Shooting with a truncated series for a quadratic-plus-quartic potential on the line

(a) A particle on the line has H = −d²/dx² + V with V = 9x⁴ + x²/2 (ħ²/2m = 1). E₀ is its lowest energy. Enclose E₀ with a few terms of a Taylor series.
(b) As in (a), with V = 9x⁴ + x².
(c) As in (a), with V = 9x⁴ + 2x².

Bounds are rounded outwards (lower ones down, upper ones up). Gaps and percentages come from the rounded numbers as printed.

(a) The ground state has no node, so work among even states. By symmetry all formulas are written for x > 0.

Solve (H − E)Pφ = 0 by a series P = Σcₙxⁿ with c₀ = 1, and cut it off, leaving (H − E)Pφ = Rφ. If P > 0 and R ≥ 0, Barta's inequality gives E₀ ≥ E. If R ≤ 0 up to a first zero of P, then Pφ cut off there is a trial state, and E₀ ≤ E.

With E = 2 and φ = e^(−3x²/4), n(n − 1)cₙ = (3n − 13/2)cₙ₋₂ − (7/4)cₙ₋₄ + 9cₙ₋₆. So c₂ = (−1/2)/2 = −1/4, c₄ = (−11/8 − 7/4)/12 = −25/96 and c₆ = (−575/192 + 7/16 + 9)/30 = 1237/5760. Stopping there,
  P = 1237x⁶/5760 − 25x⁴/96 − x²/4 + 1 = (x² − 3/2)²(1237x²/5760 + 737/1920) + 1071x²/2560 + 349/2560 > 0
  R = 1237x¹⁰/640 − 62659x⁸/23040 + 4525x⁶/2304 = (1237/640)x⁶(x² − 1)² + 5281x⁸/4608 + 359x⁶/11520 ≥ 0
so E₀ ≥ 2.

With E = 5/2 and φ = e^(−5x²/4), n(n − 1)cₙ = (5n − 10)cₙ₋₂ − (23/4)cₙ₋₄ + 9cₙ₋₆. So c₂ = 0/2 = 0 and c₄ = (−23/4)/12 = −23/48. Stopping there,
  P(3/2) = 1 − 621/256 < 0
  −R = 69x⁸/16 − 529x⁶/192 + 7x⁴/12 = (69/16)x⁴(x² − 23/72)² + 3961x⁴/27648 ≥ 0 up to x = 3/2
so E₀ ≤ 5/2 = 2.5.

So 2.00 ≤ E₀ ≤ 2.50, a gap of 22% of the zero-point energy. Numerically (uncertified) E₀ ≈ 2.292. On the same scale the lower bound misses it by 13%, and the upper by 9.1%.

(b) With E = 2 and φ = e^(−7x²/4), n(n − 1)cₙ = (7n − 25/2)cₙ₋₂ − (45/4)cₙ₋₄ + 9cₙ₋₆. So c₂ = (3/2)/2 = 3/4 and c₄ = (93/8 − 45/4)/12 = 1/32. Stopping there,
  P = x⁴/32 + 3x²/4 + 1 > 0
  R = 9x⁸/32 + 819x⁶/128 + 95x⁴/64 ≥ 0
so E₀ ≥ 2.

With E = 5/2 and φ = e^(−3x²/2), n(n − 1)cₙ = (6n − 23/2)cₙ₋₂ − 8cₙ₋₄ + 9cₙ₋₆. So c₂ = (1/2)/2 = 1/4 and c₄ = (25/8 − 8)/12 = −13/32. Stopping there,
  P(2) = 1 + 1 − 13/2 < 0
  −R = 117x⁸/32 − 11x⁶/2 + 189x⁴/64 = (117/32)x⁴(x² − 88/117)² + 6625x⁴/7488 ≥ 0 up to x = 2
so E₀ ≤ 5/2 = 2.5.

So 2.00 ≤ E₀ ≤ 2.50, a gap of 21% of the zero-point energy. Numerically (uncertified) E₀ ≈ 2.376. On the same scale the lower bound misses it by 16%, and the upper by 5.2%.

(c) With E = 7/3 and φ = e^(−3x²/2), n(n − 1)cₙ = (6n − 34/3)cₙ₋₂ − 7cₙ₋₄ + 9cₙ₋₆. So c₂ = (2/3)/2 = 1/3, c₄ = (38/9 − 7)/12 = −25/108 and c₆ = (−925/162 − 7/3 + 9)/30 = 31/972. Stopping there,
  P = 31x⁶/972 − 25x⁴/108 + x²/3 + 1 = (x² − 9/2)²(31x²/972 + 4/81) + x⁴/162 + 19x²/144 > 0
  R = 31x¹⁰/108 − 1121x⁸/486 + 16883x⁶/2916 = (31/108)x⁶(x² − 1121/279)² + 156739x⁶/135594 ≥ 0
so E₀ ≥ 7/3 > 2.333.

With E = 13/5 and φ = e^(−3x²/2), n(n − 1)cₙ = (6n − 58/5)cₙ₋₂ − 7cₙ₋₄ + 9cₙ₋₆. So c₂ = (2/5)/2 = 1/5 and c₄ = (62/25 − 7)/12 = −113/300. Stopping there,
  P(2) = 1 + 4/5 − 452/75 < 0
  −R = 339x⁸/100 − 1331x⁶/300 + 1193x⁴/750 = (339/100)x⁴(x² − 2/3)² + x⁶/12 + 21x⁴/250 ≥ 0 up to x = 2
so E₀ ≤ 13/5 = 2.6.

So 2.333 ≤ E₀ ≤ 2.600, a gap of 11% of the zero-point energy. Numerically (uncertified) E₀ ≈ 2.5394. On the same scale the lower bound misses it by 8.1%, and the upper by 2.4%.